Temple and Schur bounds for Mn₃ as a triangle

Sites 1, 3 are Mn⁴⁺ (s = 3/2); site 2 is Mn³⁺ (s = 2). H = Σ J Sᵢ·Sⱼ over 3 bonds (model values, cm⁻¹):
J = 40 on 1–2
J = 35 on 2–3
J = 34 on 1–3
Bound E(S), the lowest energy of total spin S, and find the ground state's spin.

Bounds are rounded outwards (lower ones down, upper ones up), and the terms of Schur's sum are rounded up. Errors and differences come from the printed numbers.

With S(…) summing spins, H is H₀ = 40 S₁·S₂ + 35 S(1,2)·S₃ plus V = −S₁·S₃. If S(1,2) has spin a, H₀ has Kambe's levels ε = 2.5 a(a+1) + 17.5 S(S+1) − 260.625. Also −S₁·S₃ ≥ −(3/2)×(3/2) = −2.25.

By Weyl, a sector's nth level is at least its nth ε − 2.25; ρ is this bound for n = 2. Its first Kambe state has ⟨H⟩ = η ≥ E, where each bond of V adds J × projection factors × the dot product of the groups it joins. V's squared elements w to other states follow from 6j symbols, and only nonzero ones are listed. Temple gives E ≥ η − Σw/(ρ − η) if η < ρ. The Schur complement gives E ≥ L if L < ρ and Σ w/(ε − 2.25 − L) ≤ η − L.

S = 1, 3 multiplets: a = 1/2 at ε = −223.75, 3/2 at −216.25, 5/2 at −203.75.
  η = −223.75 − 1×(−1)×(−5/4) = −225, and ρ = −218.5.
  To a = 3/2 at −216.25: w = 5/2 = 2.5
  Temple: E ≥ −225 − 2.5/6.5 ≥ −225.385.
  Schur: L = −225.365 works, as 2.5/6.865 ≤ 0.3642 ≤ 0.365.

S = 0, 1 multiplet: a = 3/2 at ε = −251.25.
  η = −251.25 − 1×(1/5)×(−15/4) = −250.5, which is E.

Diagonalization certifies −225.26291 ≤ E(1) ≤ −225.26290. Errors from that upper end, relative to η − E ≈ −225 + 225.2629 = 0.2629, with Schur and Ritz keeping the lowest Kambe states exactly:
  Weyl: ≥ −226 (280%)
  Temple: ≥ −225.385 (46%)
  1 state: ≥ −225.365 (39%), ≤ −225 (100%)
  2 states: ≥ −225.26322 (0.12%), ≤ −225.2614 (0.57%)
Second-order perturbation theory, −225 − 2.5/7.5 ≈ −225.333, is too low by 27% of η − E.

For other spins Weyl gives E(2) ≥ −156 from a = 1/2, E(3) ≥ −43.5 from a = 3/2, E(4) ≥ 109 from a = 5/2, and no less for the rest. So S = 0 is lowest, by between −225.26291 + 250.5 = 25.23709 and −225.2629 + 250.5 = 25.2371 cm⁻¹.